Slicing a valley into transverse oscillators

(a) A particle in two dimensions has H = −∇² + V with V = 2x⁴ − 2x + (x²/2 + 4)²(y − x)² (ħ²/2m = 1). E₀ is its lowest energy. Bound E₀ from below by solving for y at fixed x, and from above by a trial state.
(b) As in (a), with V = 2x⁴ − 2x + (3x² + 4)²(y − x)².

Bounds are rounded outwards (lower ones down, upper ones up). Gaps and percentages come from the rounded numbers as printed.

(a) At fixed x the y oscillator has energy at least x²/2 + 4. So E₀ is at least the lowest level of a particle on the line, for which now V = 2x⁴ + x²/2 − 2x + 4. For real W(x), integrating ‖ψ′ + Wψ‖² by parts gives H = A†A + U, with A = d/dx + W and U = V + W′ − W². As A†A ≥ 0, E₀ ≥ inf U, and a number lies under U if the difference can be written with no negative term.

With W = ax², U = (2 − a²)x⁴ + x²/2 + (2a − 2)x + 4, and inf U is largest near a = 1.00. For W = x²,
  W′ = 2x and W² = x⁴
  U = x⁴ + x²/2 + 4
  U − 4 = x⁴ + x²/2 ≥ 0
so E₀ ≥ 4.

With W = bx + a, U = 2x⁴ + (1/2 − b²)x² − (2ab + 2)x − a² + b + 4, and inf U is largest near a = −0.639 and b = 1.56. For W = 3x/2 − 1/2,
  W′ = 3/2 and W² = 9x²/4 − 3x/2 + 1/4
  U = 2x⁴ − 7x²/4 − x/2 + 21/4
  U − 9/2 = 2x⁴ − 7x²/4 − x/2 + 3/4 = 2(x² − 1/2)² + (1/4)(x − 1)² ≥ 0
so E₀ ≥ 9/2 = 4.5.

With W = kx² + bx + a, U = (2 − k²)x⁴ − 2bkx³ + (−2ak − b² + 1/2)x² + (−2ab + 2k − 2)x − a² + b + 4, and inf U is largest near a = −0.493, b = 1.29 and k = 0.566. For W = x²/2 + 3x/2 − 1/2,
  W′ = x + 3/2 and W² = x⁴/4 + 3x³/2 + 7x²/4 − 3x/2 + 1/4
  U = 7x⁴/4 − 3x³/2 − 5x²/4 + x/2 + 21/4
  U − 189/40 = 7x⁴/4 − 3x³/2 − 5x²/4 + x/2 + 21/40 = (7/4)(x² − 3x/7 − 1/2)² + (5/28)(x − 7/10)² ≥ 0
so E₀ ≥ 189/40 > 4.72.

Upper bound, in the plane. Under ψ², let x and y − κx be independent Gaussians with variances α and β, and means x₀ and 0. The Gaussian has ⟨H⟩ = 1/(4α) + 1/(4β) + κ²/(4β) + 2x₀⁴ + 12x₀²α + 6α² − 2x₀ + β(x₀⁴/4 + 3x₀²α/2 + 4x₀² + 3α²/4 + 4α + 16) + (1 − κ)²(x₀⁶/4 + 15x₀⁴α/4 + 4x₀⁴ + 45x₀²α²/4 + 24x₀²α + 15α³/4 + 16x₀² + 12α² + 16α), and α = 1/5, β = 3/20, κ = 7/10 and x₀ = 1/5 give E₀ ≤ 5/4 + 5/3 + 49/60 − 38/625 + 63759/25000 + 642321/1562500 < 6.64.

So 4.72 ≤ E₀ ≤ 6.64, a gap of 26% of the zero-point energy (7.44). Numerically (uncertified) E₀ ≈ 6.494. On the same scale the lower bounds 4.00, 4.50 and 4.72 miss it by 34%, 27% and 24%, and the upper by 2.0%. The problem on the line has its level near 5.187, so slicing causes 74% of the best lower bound's miss.

(b) At fixed x the y oscillator has energy at least 3x² + 4. So E₀ is at least the lowest level of a particle on the line, for which now V = 2x⁴ + 3x² − 2x + 4.

With W = ax, U = 2x⁴ + (3 − a²)x² − 2x + a + 4, and inf U is largest near a = 1.58. For W = x,
  W′ = 1 and W² = x²
  U = 2x⁴ + 2x² − 2x + 5
  U − 9/2 = 2x⁴ + 2x² − 2x + 1/2 = 2(x − 1/2)² + 2x⁴ ≥ 0
so E₀ ≥ 9/2 = 4.5.

With W = bx + a, U = 2x⁴ + (3 − b²)x² − (2ab + 2)x − a² + b + 4, and inf U is largest near a = −0.488 and b = 2.05. For W = 2x − 1/2,
  W′ = 2 and W² = 4x² − 2x + 1/4
  U = 2x⁴ − x² + 23/4
  U − 45/8 = 2x⁴ − x² + 1/8 = 2(x² − 1/4)² ≥ 0
so E₀ ≥ 45/8 > 5.62.

Upper bound, in the plane. The Gaussian has ⟨H⟩ = 1/(4α) + 1/(4β) + κ²/(4β) + 2x₀⁴ + 12x₀²α + 6α² − 2x₀ + β(9x₀⁴ + 54x₀²α + 24x₀² + 27α² + 24α + 16) + (1 − κ)²(9x₀⁶ + 135x₀⁴α + 24x₀⁴ + 405x₀²α² + 144x₀²α + 135α³ + 16x₀² + 72α² + 16α), and α = 3/20, β = 1/8, κ = 7/10 and x₀ = 1/10 give E₀ ≤ 5/3 + 2 + 49/50 − 117/2500 + 102647/40000 + 2782791/6250000 < 7.62.

So 5.62 ≤ E₀ ≤ 7.62, a gap of 24% of the zero-point energy (8.39). Numerically (uncertified) E₀ ≈ 7.449. On the same scale the lower bounds 4.50 and 5.62 miss it by 35% and 22%, and the upper by 2.0%. The problem on the line has its level near 5.893, so slicing causes 85% of the best lower bound's miss.